Lehmann's bounds on four ¹A₁ levels of He₂H₂⁴⁺ (triangle with a tail, R = 1.5 bohr)

Two electrons move in the continuum around fixed nuclei: H(1), H(2) and He(1) form an equilateral triangle of side R, and He(2) is a distance R beyond He(1), on the line from the triangle's centre, where R = 1.5. In atomic units Ĥ = h₁ + h₂ + 1/r₁₂, with h = −∇²/2 − 1/r_H(1) − 1/r_H(2) − 2/r_He(1) − 2/r_He(2). Energies omit the nuclear repulsion, 1/1.5 + 2·2/1.5 + 4/1.5 + 2·2/2.898 ≈ 7.380. The point group is C2v, with H(1) at (0, 0.75, −1.37), H(2) at (0, −0.75, −1.37), He(1) at (0, 0, −0.07) and He(2) at (0, 0, 1.43). In the sector ¹A₁ (totally symmetric), the levels are E₀ ≤ E₁ ≤ …, with each multiplet counted once. Enclose the lowest few together.

Energy bounds are rounded outwards (lower ones and ρ down, upper ones up), and certified gaps are rounded up. Heights above E₀ and their percentages come from the printed bounds.

The states of h below −0.9 are counted by the eigenvalues above 1 of its Birman–Schwinger kernel. Expanding that in 2024 Sturmians, with a bound on the rest, shows that eigenvalue number 28 is at most 0.979, so there are only 27: 12×a₁ + 6×b₂ + 6×b₁ + 3×a₂. Gaussian orbitals |i⟩ approximate those, and 3×b₁ + 2×b₂ + 5×a₁ + a₂ more allow for correlation. Bounds on their residuals prove h ≥ Σ eᵢ|i⟩⟨i| − 0.9(1 − P), where P projects on all 38. These are the main ones used below, with their radius about the centre of charge, their mean inverse distance from each kind of centre (which shows where they sit) and their e:

orbital | √⟨r²⟩ | ⟨1/r_H(1)⟩ | ⟨1/r_He(1)⟩ | ⟨1/r_He(2)⟩ | e
1a₁ | 0.932 | 0.62 | 1.85 | 0.89 | −4.747
2a₁ | 1.50 | 0.51 | 0.91 | 1.75 | −3.817
3a₁ | 1.74 | 0.98 | 0.93 | 0.56 | −2.846
4a₁ | 2.2 | 0.44 | 0.63 | 0.57 | −1.953
5a₁ | 2.8 | 0.38 | 0.51 | 0.61 | −1.673

Without repulsion a configuration has its bare energy, the sum of its e. A state with an electron outside P is only known to lie above −4.747 − 0.9 = −5.647, a ceiling on every bound from these orbitals. Bazley's projection restores part of the repulsion: by Cauchy–Schwarz, 1/r₁₂ is at least the operator that is (Q r₁₂ Q)⁻¹ on a set Q of configurations and 0 elsewhere, so that replacement lowers every level.

Alone in Q, a configuration is lifted by 1/⟨r₁₂⟩, which is less than its true ⟨1/r₁₂⟩, while the others stay at their bare energies. The lowest few are:

sector | configuration | bare | ⟨r₁₂⟩ | bare + 1/⟨r₁₂⟩ | ⟨1/r₁₂⟩
¹A₁ | (1a₁)² | −4.747 − 4.747 = −9.494 | 1.171 | −8.64 | 1.16
¹A₁ | 1a₁ 2a₁ | −4.747 − 3.817 = −8.564 | 1.290 | −7.79 | 1.05
¹A₁ | (2a₁)² | −3.817 − 3.817 = −7.634 | 1.509 | −6.97 | 1.03
¹A₁ | 1a₁ 3a₁ | −4.747 − 2.846 = −7.593 | 1.812 | −7.04 | 0.820
¹A₁ | 1a₁ 4a₁ | −4.747 − 1.953 = −6.700 | 2.189 | −6.24 | 0.591
¹A₁ | 2a₁ 3a₁ | −3.817 − 2.846 = −6.663 | 2.152 | −6.20 | 0.690
¹A₁ | 1a₁ 5a₁ | −4.747 − 1.673 = −6.420 | 2.669 | −6.05 | 0.535

That projection supplies a ρ ≤ Eₙ. Take the lowest n Ritz functions ψ of K correlated Gaussians, with upper bounds λ and residuals r = (Ĥ − λ)ψ. If their matrix of (Ĥ − x)(Ĥ − ρ) has k negative eigenvalues, then at least k levels lie between x and ρ, so Eₙ₋ₖ > x. That is Lehmann's bound. Even with half its kinetic energy, h is certified to stay above −7.2. So with T the electrons' kinetic energy and any s > 0, Ĥ + c ≥ (T + s)/2 for c = 14.4 + s/2. Dividing the product by Ĥ + c gives a weighted bound, in which (ρ + c)μ takes the place of ‖r‖² when x is near λ, for a certified μ ≥ 2⟨r|(T + s)⁻¹|r⟩. For comparison, "one by one" estimates the gap from applying that to single functions from the top down, each taking as its ρ the better of the result for the level above and Bazley's bound on it.

¹A₁ has 17·18/2 (a₁⊗a₁) + 8·9/2 (b₂⊗b₂) + 9·10/2 (b₁⊗b₁) + 4·5/2 (a₂⊗a₂) = 244 configurations. With Q made from the lowest orbitals:

orbitals | size of Q | E₀ ≥ | E₁ ≥ | E₂ ≥ | E₃ ≥ | E₄ ≥
1 | 1 | −8.641 | −8.564 | −7.634 | −7.593 | −6.700
2 | 3 | −8.619 | −7.758 | −7.593 | −6.891 | −6.700
3 | 6 | −8.591 | −7.753 | −7.019 | −6.788 | −6.700
4 | 7 | −8.588 | −7.752 | −7.019 | −6.787 | −6.700
6 | 10 | −8.584 | −7.750 | −7.018 | −6.785 | −6.700
9 | 21 | −8.573 | −7.721 | −7.010 | −6.771 | −6.297
13 | 38 | −8.568 | −7.718 | −6.998 | −6.757 | −6.223
27 | 126 | −8.562 | −7.707 | −6.993 | −6.748 | −6.208
32 | 175 | −8.544 | −7.685 | −6.962 | −6.714 | −6.205
38 | 244 | −8.528 | −7.660 | −6.952 | −6.689 | −6.187

Take n = 4, ρ = −6.187, s = 5 and c = 16.9. In brackets is each Ritz value's gap to its weighted lower bound, with both rounded outwards:

K | λ₀ | λ₁ | λ₂ | λ₃ | seconds
8 | −8.346 (5.764) | −7.373 (2.408) | −6.714 (2.707) | −6.328 (2.766) | 0.2
16 | −8.430 (1.057) | −7.535 (1.286) | −6.827 (1.488) | −6.533 (1.733) | 0.4
32 | −8.465 (0.118) | −7.592 (0.243) | −6.885 (0.709) | −6.592 (0.820) | 1.5
64 | −8.474 (0.024) | −7.604 (0.050) | −6.901 (0.123) | −6.613 (0.212) | 3.9
128 | −8.4765 (0.0034) | −7.6074 (0.0082) | −6.905 (0.019) | −6.617 (0.037) | 16
256 | −8.47682 (0.00040) | −7.60782 (0.00096) | −6.9062 (0.0027) | −6.6178 (0.0047) | 58

At K = 256, the certified gaps compare with the estimates from the matrix's diagonal alone:

level | ‖r‖²/(ρ − λ) | unweighted gap | μ(ρ + c)/(ρ − λ) | weighted gap | one by one
E₀ | 0.364/2.28982 ≈ 0.16 | 0.17 | 8.38×10⁻⁵·10.713/2.28982 ≈ 0.00039 | 0.00040 | 0.00090
E₁ | 0.441/1.42082 ≈ 0.31 | 0.32 | 0.000126·10.713/1.42082 ≈ 0.00095 | 0.00096 | 0.0018
E₂ | 0.351/0.7192 ≈ 0.49 | 0.68 | 0.000174·10.713/0.7192 ≈ 0.0026 | 0.0027 | 0.0063
E₃ | 0.416/0.4308 ≈ 0.97 | 0.78 | 0.000183·10.713/0.4308 ≈ 0.0046 | 0.0047 | 0.0046

level | leading configurations (uncertified) | best enclosure | height above E₀
E₀ | (1a₁)² 92% | [−8.47722, −8.47682] | —
E₁ | 1a₁ 2a₁ 89% | [−7.60878, −7.60782] | [0.86804, 0.86940] (±0.078%)
E₂ | 1a₁ 3a₁ 60%, (2a₁)² 26% | [−6.9089, −6.9062] | [1.56792, 1.57102] (±0.099%)
E₃ | (2a₁)² 57%, 1a₁ 3a₁ 29% | [−6.6225, −6.6178] | [1.85432, 1.85942] (±0.14%)